A sum of squares for the XY model in a field on an open chain of three sites

Each site has a spin ½ with Pauli matrices X, Y, Z, and a string is a product of these. Enclose the lowest eigenvalue E₀ of
  (a) H = −X₁X₂ − 3X₂X₃ − 2Y₁Y₂ − 2Y₂Y₃ − 2Z₁ − 2Z₂ − 4Z₃
  (b) H = −2X₁X₂ − 3X₂X₃ − Y₁Y₂ − 2Y₂Y₃ − 2Z₁ − Z₂ − 3Z₃
  (c) H = X₁X₂ + 4X₂X₃ + Y₁Y₂ + Y₂Y₃ − 5Z₁ − Z₂ − 5Z₃

Bounds are rounded outwards (lower ones down, upper ones up). Unless stated otherwise, percentages come from the rounded numbers as printed.

(a) Giving each term its own lowest eigenvalue, E₀ ≥ −16. The aim is to write the energy as a constant plus squares A†A, whose means cannot be negative. In A†A, two strings with real coefficients leave a cross term only if they commute, and a relative factor i reverses that. Take
  A₁ = 3 − 4X₂X₃ − 2Z₂ − 4iX₂Y₃
    A₁†A₁ = 45 − 24X₂X₃ − 12Z₂ − 32Z₃ − 16Y₂Y₃
  A₂ = 6 − 2X₁X₂ − 4Y₁Y₂ − 4Z₁ − Z₂
    A₂² = 73 − 24X₁X₂ − 48Y₁Y₂ − 48Z₁ − 12Z₂ − 8Z₁Z₂
Let W = 3A₁†A₁ + A₂², and compare it with the energy term by term:
operator | coefficient in W | in 24H
X₁X₂ | −24 | −24
X₂X₃ | 3·(−24) = −72 | −72
Y₁Y₂ | −48 | −48
Y₂Y₃ | 3·(−16) = −48 | −48
Z₁ | −48 | −48
Z₂ | 3·(−12) − 12 = −48 | −48
Z₃ | 3·(−32) = −96 | −96
Z₁Z₂ | −8 | 0
1 | 3·45 + 73 = 208 | 0
So 24H = W − 208 + 8Z₁Z₂. As ⟨W⟩ ≥ 0 and no string's mean exceeds 1 in size, E₀ ≥ (−208 − 8)/24 = −9.

For an upper bound, take the state (unnormalized, with Z = 1 on ↑):
  3|↑↑↓⟩ + 5|↑↓↑⟩ + 3|↓↑↑⟩ on sites 1, 2 and 3, with ⟨Z₁⟩ = ⟨Z₃⟩ = 25/43, ⟨Z₂⟩ = −7/43, ⟨X₁X₂⟩ = ⟨Y₁Y₂⟩ = ⟨X₂X₃⟩ = ⟨Y₂Y₃⟩ = 30/43
This gives ⟨H⟩ = −30/43 − 3·(30/43) − 2·(30/43) − 2·(30/43) − 2·(25/43) − 2·(−7/43) − 4·(25/43) = −376/43 ≤ −8.7441.

Hence −9 ≤ E₀ ≤ −8.7441, a gap of 2.9% of the trial energy's depth below the spectrum's mean (at 0). Numerically (uncertified) E₀ ≈ −8.7512, so the lower bound has 97% of the slack. Of the unrounded lower bound's slack in the ground state, in shares rounded to add up, the squares in turn hold 25%, 24%, and the leftover terms 51%.

(b) Term by term, E₀ ≥ −14. Take
  A₁ = 1 − X₂X₃ − 5Y₂Y₃ + Z₃ + 4iY₂X₃ − 4Z₂Z₃
    A₁†A₁ = 60 − 42X₂X₃ − 26Y₂Y₃ − 38Z₃ − 18Z₂Z₃
  A₂ = 4 − 2X₁X₂ − Y₁Y₂ − 2Z₁ − Z₂ + Z₂Z₃
    A₂² = 27 − 16X₁X₂ − 8Y₁Y₂ − 16Z₁ − 8Z₂ + 8Z₂Z₃ − 4Z₁Z₂Z₃ − 2Z₃
Let W = 17A₁†A₁ + 30A₂²:
operator | in W | in 240H
X₁X₂ | 30·(−16) = −480 | −480
X₂X₃ | 17·(−42) = −714 | −720
Y₁Y₂ | 30·(−8) = −240 | −240
Y₂Y₃ | 17·(−26) = −442 | −480
Z₁ | 30·(−16) = −480 | −480
Z₂ | 30·(−8) = −240 | −240
Z₃ | 17·(−38) + 30·(−2) = −706 | −720
Z₂Z₃ | 17·(−18) + 30·8 = −66 | 0
Z₁Z₂Z₃ | 30·(−4) = −120 | 0
1 | 17·60 + 30·27 = 1830 | 0
So 240H = W − 1830 − 6X₂X₃ − 38Y₂Y₃ − 14Z₃ + 66Z₂Z₃ + 120Z₁Z₂Z₃. Thus E₀ ≥ (−1830 − 6 − 38 − 14 − 66 − 120)/240 = −1037/120 ≥ −8.6417.

For an upper bound, take the state:
  3|↑↑↓⟩ + 5|↑↓↑⟩ + 2|↓↑↑⟩ on sites 1, 2 and 3, with ⟨Z₁⟩ = ⟨X₂X₃⟩ = ⟨Y₂Y₃⟩ = 15/19, ⟨Z₂⟩ = −6/19, ⟨Z₃⟩ = ⟨X₁X₂⟩ = ⟨Y₁Y₂⟩ = 10/19
This gives ⟨H⟩ = −2·(10/19) − 3·(15/19) − 10/19 − 2·(15/19) − 2·(15/19) + 6/19 − 3·(10/19) = −159/19 ≤ −8.3684.

Hence −8.6417 ≤ E₀ ≤ −8.3684, a gap of 3.3% of the trial energy's depth below the spectrum's mean (at 0). Numerically E₀ ≈ −8.4392, so the lower bound has 74% of the slack. The squares hold 8%, 14%, and the leftover terms 78%.

(c) Term by term, E₀ ≥ −18. Take
  A₁ = 9Y₁Y₂ + 2Z₁ − 9iX₁Y₂ − 2Z₁Z₂
    A₁†A₁ = 170 − 162Z₁ + 36X₁X₂ + 36Y₁Y₂ − 8Z₂
  A₂ = 2 + 9Y₂Y₃ − 7Z₂ − 10iY₂X₃
    A₂†A₂ = 234 + 36Y₂Y₃ − 28Z₂ − 180Z₃ + 140X₂X₃
Let W = A₁†A₁ + A₂†A₂:
operator | in W | in 36H
X₁X₂ | 36 | 36
X₂X₃ | 140 | 144
Y₁Y₂ | 36 | 36
Y₂Y₃ | 36 | 36
Z₁ | −162 | −180
Z₂ | −8 − 28 = −36 | −36
Z₃ | −180 | −180
1 | 170 + 234 = 404 | 0
So 36H = W − 404 + 4X₂X₃ − 18Z₁. Thus E₀ ≥ (−404 − 4 − 18)/36 = −71/6 ≥ −11.8334.

For an upper bound, take the state:
  4|↑↑↑⟩ − |↑↓↓⟩ on sites 1, 2 and 3, with ⟨Z₁⟩ = 1, ⟨Z₂⟩ = ⟨Z₃⟩ = 15/17, ⟨X₁X₂⟩ = ⟨Y₁Y₂⟩ = 0, ⟨X₂X₃⟩ = −8/17, ⟨Y₂Y₃⟩ = 8/17
This gives ⟨H⟩ = 4·(−8/17) + 8/17 − 5 − 15/17 − 5·(15/17) = −199/17 ≤ −11.7058.

Hence −11.8334 ≤ E₀ ≤ −11.7058, a gap of 1.1% of the trial energy's depth below the spectrum's mean (at 0). Numerically E₀ ≈ −11.7196, so the lower bound has 89% of the slack. The squares hold 8%, 39%, and the leftover terms 53%, on average over the degenerate ground states.